Delsarte–Yudin bounds for 74 particles on the sphere S² with the Hertzian repulsion max(0, 1 − r/0.8)^(5/2)

N = 74 classical particles lie on the unit sphere in ℝ³, and r is the chord between two. The energy E sums max(0, 1 − r/0.8)^(5/2) over all 2701 pairs, and E₀ is its minimum. Particles may coincide.

Bounds are rounded outwards (lower ones down, upper ones up). Gaps and the slack on the trial come from the printed bounds, and shares of the slack are rounded so that they add up.

Write max(0, 1 − r/0.8)^(5/2) as f(t), with t = x·y = 1 − r²/2. The zonal polynomials of S² are P₁ = t, P₂ = (3t² − 1)/2, P₃ = (5t³ − 3t)/2, P₄ = (35t⁴ − 30t² + 3)/8, P₅ = (63t⁵ − 70t³ + 15t)/8, … By the addition theorem, each structure factor S_k = 1 + (1/37) Σ_pairs P_k(t) is a sum of squares. For h = Σ c_k P_k,
E = 2738 c₀ − 37 h(1) + Σ_pairs (f − h) + 37 Σ_(k≥1) c_k S_k,
so E₀ ≥ 2738 c₀ − 37 h(1) if h ≤ f and c₁, c₂, … ≥ 0. Numerically f = 0.0203 + 0.0577 P₁ + 0.0860 P₂ + 0.102 P₃ + 0.105 P₄ + 0.0963 P₅ + 0.0811 P₆ + 0.0633 P₇ + 0.0470 P₈ + … No coefficient with 1 ≤ k ≤ 20 is below −10⁻⁵.

Linear programs find h, and interval arithmetic proves h ≤ f. The dual optimum (uncertified) gives a particle w partners at each contact point t, and its first negative S_k shows the least degree worth trying next. Up to degree 4 nothing beats h = 0 noticeably.
degree | t (w) with w ≥ 0.01 | f(t) | lower bound | next S_k ≤ −0.002 (k ≤ 30) | seconds
5 | −0.778 (20.2), −0.016 (32.4), 0.748 (20.4) | 0, 0, 0.004 | 3.1 | S₆ = −22 | 0.1
7 | −0.864 (12.6), −0.352 (23.7), 0.316 (23.7), 0.831 (12.9) | 0, 0, 0, 0.039 | 18.6 | S₈ = −18 | 0.05
9 | −0.908 (8.6), −0.549 (17.3), −0.022 (20.6), 0.506 (17.4), 0.872 (9.1) | 0, 0, 0, 0, 0.082 | 27.43 | S₁₀ = −15 | 0.06
12 | −0.944 (5.2), …, 0.058 (15.6), 0.451 (13), 0.739 (8.2), 0.912 (4.9) | 0, …, 0, 0, 0.003, 0.156 | 29.247 | S₁₄ = −9.3 | 0.1
30 | −0.974 (2.6), …, 0.572 (2.8), 0.729 (6.7), 0.811 (1.3), 0.912 (4.8) | 0, …, 0, 0.002, 0.026, 0.156 | 29.408 | – | 0.1

The best of 300 descents has, numerically, the point group D2, 19 kinds of site and the Delaunay coordinations 5 (×12), 6 (×62), with t from −1 to 0.925. Its S_k start 0, 4.6×10⁻⁵, 5×10⁻⁸, 0.00014, 0.00035, 0.0024, 0.00035, 0.00088. Its verified energy gives 29.408 ≤ E₀ ≤ 29.617. Random positions average 54.88, so the correlation energy (the amount that the upper bound saves) is 25.26. Relative to the correlation energy, the gap is 105% at degree 5, 44% at 7, 8.7% at 9, 1.5% at 12 and 0.83% at 30.

A short certificate is exactly
h = 0.01658 + 0.0487 P₁ + 0.0716 P₂ + 0.0835 P₃ + 0.0816 P₄ + 0.071 P₅ + 0.0534 P₆ + 0.0359 P₇ + 0.0191 P₈ + 0.0083 P₉,
with h ≤ f proved on 35 subintervals. It has h(1) = 0.48968 against f(1) = 1, so E₀ ≥ 27.27. Its slack on the trial is 2.35. From unrounded values, the S_k supply 0.4% of that. The table shares out the rest, assigning the trial's pairs to the nearest local minimum of f − h.
t | P₁, P₂, P₃, P₄, P₅, P₆, P₇, P₈, P₉ | f | h | pairs | share of slack
−0.908 | −0.908, 0.737, −0.51, 0.257, −0.013, −0.193, 0.337, −0.404, 0.394 | 0 | −0.00004 | 321 | 12.2%
−0.546 | −0.546, −0.053, 0.412, −0.354, 0.018, 0.277, −0.296, 0.061, 0.2 | 0 | −0.00001 | 698 | 16.9%
−0.021 | −0.021, −0.499, 0.031, 0.373, −0.039, −0.31, 0.046, 0.269, −0.051 | 0 | −0.00007 | 658 | 13.6%
0.505 | 0.505, −0.117, −0.436, −0.297, 0.079, 0.32, 0.233, −0.06, −0.264 | 0 | −0.00012 | 604 | 29.9%
0.871 | 0.871, 0.638, 0.345, 0.048, −0.201, −0.361, −0.412, −0.356, −0.22 | 0.08053 | 0.08048 | 420 | 27.0%

The same h gives E₀ ≥ 0.00829N² − 0.24484N for every N.
N | lower | upper
72 | 25.34 | 27.54
73 | 26.30 | 28.58
74 | 27.27 | 29.617
75 | 28.26 | 30.69
76 | 29.27 | 31.78